Anticommuting sets for a compass model in a field on an infinite chain of linked squares

Each site has a spin ½ with Pauli matrices X, Y, Z, and a string is a product of these. H is the sum of h over all shifts of the site numbers by multiples of 4. Enclose the ground-state energy per cell, e₀, for
  (a) h = −3X₁X₂ − 3Y₁Y₃ − 3Y₂Y₄ − 3X₃X₄ − 3Z₄Z₅ − Z₁ − Z₂ − Z₃ − Z₄
  (b) h = −2X₁X₂ − Z₁Z₃ − 4Z₂Z₄ − 4X₃X₄ − 4Y₄Y₅ − Y₁ − Y₂ − Y₃ − Y₄

Bounds are rounded outwards (lower ones down, upper ones up). Percentages come from the rounded numbers as printed.

(a) Giving each term its own lowest eigenvalue, e₀ ≥ −19. After averaging the state over shifts, a string and its shifts have the same mean. These terms anticommute:
  X₁X₂ with Y₁Y₃, Y₂Y₄, Z₁, Z₂
  Y₁Y₃ with X₃X₄, Z₁, Z₃
  Y₂Y₄ with X₃X₄, Z₄Z₅, Z₂, Z₄
  X₃X₄ with Z₄Z₅, Z₃, Z₄
  Z₄Z₅ with X₅X₆, Y₅Y₇
A sum Σ aP of mutually anticommuting strings squares to Σ a², so it is at least −√(Σ a²). Splitting the terms into such groups,
  −3X₃X₄ − Z₄ − 3Y₂Y₄ ≥ −√(9 + 1 + 9) = −√19
  −3Z₄Z₅ − 3X₅X₆ − 3Y₅Y₇ ≥ −√(9 + 9 + 9) = −3√3
  −Z₁ − Z₂ − Z₃ ≥ −3 (term by term)
and e₀ ≥ −3 − 3√3 − √19 ≥ −12.5551.

Putting a = ⟨P⟩ gives Σ⟨P⟩² ≤ 1 on any such set. These inequalities can be added with weights, even where the sets overlap. The weighted sets
  2 × {X₁X₂, Y₁Y₃, Z₁}
  2 × {Y₁Y₃, X₃X₄, Z₃}
  2 × {X₁X₂, Y₂Y₄, Z₂}
  2 × {Y₂Y₄, X₃X₄, Z₄}
  3 × {Y₂Y₄, X₃X₄, Z₄Z₅}
  3 × {Z₄Z₅, X₅X₆, Y₅Y₇}
add up to 7⟨X₁X₂⟩² + 7⟨Y₁Y₃⟩² + 7⟨Y₂Y₄⟩² + 7⟨X₃X₄⟩² + 6⟨Z₄Z₅⟩² + 2⟨Z₁⟩² + 2⟨Z₂⟩² + 2⟨Z₃⟩² + 2⟨Z₄⟩² ≤ 14. By Cauchy–Schwarz, with each squared coupling divided by its coefficient in that sum,
  ⟨h⟩² ≤ 14·(9/7 + 9/7 + 9/7 + 9/7 + 9/6 + 1/2 + 1/2 + 1/2 + 1/2) = 121,
so e₀ ≥ −11.

For an upper bound, start from the state with Z₁ = Z₂ = Z₃ = Z₄ = 1, repeated every four sites. With c = cos θ and s = sin θ, U = exp(iθG/2) has U†PU = cP + i·sPG if P anticommutes with G. Apply U, with all its repeats, in turn for
  G = X₃Y₄, c₁ = 15/17, s₁ = −8/17
  G = X₁Y₂, c₂ = 4/5, s₂ = −3/5
  G = Y₁X₃, c₃ = 12/13, s₃ = 5/13
Only products of the fixed strings have nonzero means in the starting state, so ⟨X₁X₂⟩ = −s₂c₃ = 36/65, ⟨Y₁Y₃⟩ = c₁s₃ = 75/221, ⟨Y₂Y₄⟩ = 0, ⟨X₃X₄⟩ = −s₁ = 8/17, ⟨Z₄Z₅⟩ = c₁c₂c₃ = 144/221, ⟨Z₁⟩ = c₂c₃ = 48/65, ⟨Z₂⟩ = c₂ = 4/5, ⟨Z₃⟩ = c₁c₃ = 180/221, ⟨Z₄⟩ = c₁ = 15/17. This gives ⟨h⟩ = −3·(36/65) − 3·(75/221) − 3·(8/17) − 3·(144/221) − 48/65 − 4/5 − 180/221 − 15/17 ≤ −9.2814.

Hence −11 ≤ e₀ ≤ −9.2814, a gap of 19% of the trial energy's depth below the spectrum's mean (at 0). A ring of 12 sites gives −10.480 (uncertified).

(b) Term by term, e₀ ≥ −19. These terms anticommute:
  X₁X₂ with Z₁Z₃, Z₂Z₄, Y₁, Y₂
  Z₁Z₃ with X₃X₄, Y₁, Y₃
  Z₂Z₄ with X₃X₄, Y₄Y₅, Y₂, Y₄
  X₃X₄ with Y₄Y₅, Y₃, Y₄
  Y₄Y₅ with X₅X₆, Z₅Z₇
Grouping the terms,
  −Y₁ − 2X₁X₂ − Z₁Z₃ ≥ −√(1 + 4 + 1) = −√6
  −4X₃X₄ − 4Z₂Z₄ − 4Y₄Y₅ ≥ −√(16 + 16 + 16) = −4√3
  −Y₂ − Y₃ − Y₄ ≥ −3 (term by term)
and e₀ ≥ −3 − 4√3 − √6 ≥ −12.3777.

The weighted sets
  1 × {X₁X₂, Z₁Z₃, Y₁}
  1 × {Z₁Z₃, X₃X₄, Y₃}
  1 × {X₁X₂, Z₂Z₄, Y₂}
  1 × {Z₂Z₄, X₃X₄, Y₄}
  4 × {Z₂Z₄, X₃X₄, Y₄Y₅}
add up to 2⟨X₁X₂⟩² + 2⟨Z₁Z₃⟩² + 6⟨Z₂Z₄⟩² + 6⟨X₃X₄⟩² + 4⟨Y₄Y₅⟩² + ⟨Y₁⟩² + ⟨Y₂⟩² + ⟨Y₃⟩² + ⟨Y₄⟩² ≤ 8. By Cauchy–Schwarz,
  ⟨h⟩² ≤ 8·(4/2 + 1/2 + 16/6 + 16/6 + 16/4 + 1 + 1 + 1 + 1) = 380/3,
so e₀ ≥ −11.2547.

For an upper bound, start from the uniform mixture with Y₂ = Y₃ = Y₄ = Y₄Y₅ = 1, repeated every four sites. Apply U, with all its repeats, in turn for
  G = X₃Z₄, c₁ = 4/5, s₁ = 3/5
  G = X₂Z₄, c₂ = 15/17, s₂ = −8/17
  G = X₁Z₂, c₃ = 12/13, s₃ = 5/13
Then ⟨X₁X₂⟩ = c₂s₃ = 75/221, ⟨Z₁Z₃⟩ = −s₁s₂s₃ = 24/221, ⟨Z₂Z₄⟩ = −s₂ = 8/17, ⟨X₃X₄⟩ = s₁c₂ = 9/17, ⟨Y₄Y₅⟩ = c₁c₂c₃ = 144/221, ⟨Y₁⟩ = c₃ = 12/13, ⟨Y₂⟩ = c₂c₃ = 180/221, ⟨Y₃⟩ = c₁ = 4/5, ⟨Y₄⟩ = c₁c₂ = 12/17. This gives ⟨h⟩ = −2·(75/221) − 24/221 − 4·(8/17) − 4·(9/17) − 4·(144/221) − 12/13 − 180/221 − 4/5 − 12/17 ≤ −10.6371.

Hence −11.2547 ≤ e₀ ≤ −10.6371, a gap of 5.8% of the trial energy's depth below the spectrum's mean (at 0). A ring of 12 sites gives −10.822.